Weighted cluster bounds for the site-dependent Hubbard model on the square lattice at n = 3/2

Spin-½ electrons move on an infinite two-dimensional lattice with sites A and B in each cell. Each cell's bonds, with the far end's cell offset in brackets, are A–B, B–A(1,0), B–A(0,1), B–A(1,1). Each site has four bonds.

  H = −Σ_bonds t T_ij + Σ_sites U d_i,

with T_ij = Σ_σ (c†_iσ c_jσ + h.c.), n_i = n_i↑ + n_i↓ and d_i = n_i↑ n_i↓. Here t = 1; U = 8 on A; U = −4 on B. There are n = 3/2 electrons per site, or 3 per cell, and e is the ground-state energy per site. How well do clusters of 2 to 8 sites, and stars, bound e from below?

Bounds are rounded outwards (lower ones down, upper ones up), and levels are rounded down unless marked “about”. Unless stated otherwise, gaps and percentages come from the printed numbers.

Single bonds. Sharing each site's terms equally among its bonds writes H as a sum of two-site operators h.
  4 per cell (1 = A, 2 = B): h = −T_12 + 2 d_1 − d_2. Its covalent and two ionic singlets form [[0, −√2, −√2], [−√2, 2, 0], [−√2, 0, −1]]. With N = 0 to 4 electrons the lowest levels are 0, −1, −2.1775, 0.5 − 0.5√13 ≥ −1.3028 and 1.
A bond holds N = 3 on average, and that level lies on the levels' lower convex hull, so e ≥ 2 × [−1.3028] = −2.6056.

Stars. Give each site its own terms, with μ = 4.5, and half of each of its bonds. Its neighbours then enter through a single orbital 2, with hopping ½√(Σt²).
  A: Σt² = 4 × 1², so h = −T_12 + 8 d_1 − 4.5 n_1, with lowest levels 0, −2.25 − 0.25√97 ≥ −4.7123, −5.3361, −2.75 − 0.25√65 ≥ −4.7656 and −1 for N = 0 to 4.
  B: Σt² = 4 × 1², so h = −T_12 − 4 d_1 − 4.5 n_1, with lowest levels 0, −2.25 − 0.25√97 ≥ −4.7123, −13.2331, −8.75 − 0.25√305 ≥ −13.1161 and −13 for N = 0 to 4.
So e ≥ [−5.3361 − 13.2331 + 4.5 × 3]/2 = −2.5346.

Upper bounds come from trial states. Uncorrelated sites, filled at random so as to minimize just the on-site terms, have energy −2. A Hartree–Fock state in a doubled cell (local spins up to 0.48, hardly any net spin) gives e ≤ −2.1679. Separate strips holding 7/8 of the bonds, in matrix-product states of bond dimension 50, give e ≤ −2.1484. A gap is the distance from a lower bound to −2.1679, relative to the energy −2 + 2.1679 = 0.1679 gained over the uncorrelated sites.

Anderson's clusters. Averaging a ground state over the lattice's symmetries keeps its energy and gives equivalent terms equal means. So if a cluster operator h has the same total coefficient, for each type of term, as one cell of H − μ Σ n_i, then 2e − 3μ = ⟨h⟩, which is at least the lowest level λ of h over all sectors of particle number and Sᶻ. Each bound has its own best μ, and a cluster's means refer to a mixture of the lowest states of h with the right density. The table gives the lower bound on e when each total is shared equally, and when the shares are optimized. Sites are named by position, so B10 is site B of cell (1,0).
row | sites | shape | bonds | largest sector | equal weights | optimized | gap | seconds
(a) | A00 B00 A01 | path | 2 | 9 | −2.3824 | −2.3824 | 128% | <0.1
(b) | B00 A01 B01 A11 | 4-ring | 4 | 36 | −2.3818 | −2.3818 | 127% | <0.1
(c) | A00 B00 A01 A10 | star | 3 | 36 | −2.2515 | −2.2515 | 50% | <0.1
(d) | A00 B00 A01 B01 A11 | 4-ring, one dangling site | 5 | 100 | −2.3014 | −2.2480 | 48% | 0.2
(e) | A00 B00 A01 A10 A11 | star | 4 | 100 | −2.1902 | −2.1902 | 13% | <0.1
(f) | B00 A01 B01 A10 B10 A11 | two 4-rings | 7 | 400 | −2.3045 | −2.2439 | 45% | 0.5
(g) | A00 B00 A01 B01 A10 A11 | 4-ring, two dangling sites | 6 | 400 | −2.2538 | −2.1901 | 13% | 0.4
(h) | A00 B00 A01 B01 A10 B10 A11 | two 4-rings, one dangling site | 8 | 1225 | −2.2722 | −2.1897 | 13% | 2
(i) | B00 A01 B01 A02 B02 A11 B11 A12 | three 4-rings | 10 | 4900 | −2.2855 | −2.1895 | 13% | 12
(j) | A00 B00 A01 B01 A10 B10 A11 B11 | two 4-rings, two dangling sites | 9 | 4900 | −2.3124 | −2.1886 | 12% | 10
With equal weights (d), (f), (g), (h), (i) and (j) each lose to some smaller cluster. Optimized, (h) with 7 sites beats every equal-weight row. At equal size, optimized (c) beats (b), (e) beats (d), (g) beats (f) and (j) beats (i) despite having fewer bonds.

Number the sites as listed, from 1. Row (d) has bonds 12 23 25 34 45. Its optimized weights, at μ = 7.5, round to
  h = −1.36 T_12 − 2.55(T_23 + T_25)/2 − 0.09(T_34 + T_45)/2 + 2.33 d_1 + 5.67(d_3 + d_5)/2 − 3.78 d_2 − 0.22 d_4 − 2.29 n_1 − 5.21(n_3 + n_5)/2 − 7.59 n_2 + 0.09 n_4.
With 0, 1, 2, … electrons the lowest levels are about 0.00, −8.45, −20.05, −22.62, −25.03, −26.952, −26.958, −26.996, −26.996, −26.61, −26.00. The proved minimum gives e ≥ [−26.9965 + 7.5 × 3]/2 ≥ −2.2483. A separate certificate, not shown, has less rounded coefficients, and its own minimum over all particle numbers gives −2.2480.

Row (f) has bonds 12 14 16 23 36 45 56. Its optimized weights, at μ = 7.17, round to
  h = −2.45(T_12 + T_14)/2 − 1.29 T_16 − 0.07(T_23 + T_45)/2 − 0.19(T_36 + T_56)/2 + 4.39(d_2 + d_4)/2 + 3.61 d_6 − 3.64 d_1 − 0.36(d_3 + d_5)/2 − 4.2(n_2 + n_4)/2 − 2.97 n_6 − 7.31 n_1 + 0.14(n_3 + n_5)/2.
The levels are about 0.00, −8.13, −19.30, −22.08, −24.15, −25.89, −25.90, −25.953, −25.93, −25.998, −25.952, −25.55, −24.68. The proved minimum gives e ≥ [−25.9979 + 7.17 × 3]/2 ≥ −2.2440. A separate certificate with less rounded coefficients gives −2.2439.

Row (g) has bonds 12 23 25 26 34 46. Its optimized weights, at μ = 7.68, round to
  h = −1.99(T_12 + T_25)/2 − 2(T_23 + T_26)/2 − 0.01(T_34 + T_46)/2 + 3.98(d_1 + d_5)/2 + 4.02(d_3 + d_6)/2 − 4 d_2 − 3.83(n_1 + n_5)/2 − 3.85(n_3 + n_6)/2 − 7.66 n_2 − 0.02 n_4.
The levels are about 0.00, −8.29, −20.11, −22.02, −23.92, −25.82, −27.379, −27.400, −27.420, −27.418, −27.418, −27.13, −26.72. The proved minimum gives e ≥ [−27.4203 + 7.68 × 3]/2 ≥ −2.1902. A separate certificate with less rounded coefficients gives −2.1901.

Row (h) has bonds 12 23 25 27 34 47 56 67. In its certificate, at μ = 7.69, h is the sum over rows of the coefficient times the average of the operators.
operators | equal share | mean at equal shares (uncertified) | optimized coefficient, rounded
T_ij, total −4:
  T_12 | 1/8 | 0.28 | −0.98
  T_23, T_25 | 1/4 | 0.30 | −1.98
  T_27 | 1/8 | 0.32 | −1
  T_34, T_56 | 1/4 | 0.28 | −0.02
  T_47, T_67 | 1/4 | 0.28 | −0.02
d_i on A, total 8:
  d_1 | 1/4 | 0.02 | 1.95
  d_3, d_5 | 1/2 | 0.06 | 4.02
  d_7 | 1/4 | 0.07 | 2.03
d_i on B, total −4:
  d_2 | 1/3 | 0.93 | −4.01
  d_4, d_6 | 2/3 | 0.97 | 0.01
n_i on A, total −7.69:
  n_1 | 1/4 | 1.02 | −1.89
  n_3, n_5 | 1/2 | 1.05 | −3.86
  n_7 | 1/4 | 1.06 | −1.94
n_i on B, total −7.69:
  n_2 | 1/3 | 1.93 | −7.59
  n_4, n_6 | 2/3 | 1.97 | −0.1
The levels are about 0.00, −8.21, −19.97, −21.90, −23.81, −25.69, −27.26, −27.31, −27.36, −27.404, −27.449, −27.449, −27.449, −27.17, −26.76. The proved minimum gives e ≥ [−27.4493 + 7.69 × 3]/2 ≥ −2.1897. Equal weights let ⟨d_7⟩ exceed ⟨d_1⟩ by 0.05, and the optimum brings both to about 0.04.

Reweighting (h) gains 0.0825, or 79% of its gap at equal weights. By the unrounded bounds of separate runs, reweighting only d_i gives 15% of that gain, only n_i gives 14% and only T_ij gives 1%. Reweighting all but d_i gives 88%, all but n_i gives 98% and all but T_ij gives 19%.

The gap 0.0218 of (h) splits among the terms of H by the difference of their uncertified means:
term | coefficient per site | mean in the bound | in the best trial state | part of the gap
T_ij | −2 | 0.2110 | 0.1690 | 0.084
d_i on A | 4 | 0.0405 | 0.0289 | −0.046
d_i on B | −2 | 0.9649 | 0.9728 | −0.016

Result: −2.1886 ≤ e ≤ −2.1679, a gap of 12%. The lower bound comes from row (j), by a separate certificate that is not shown.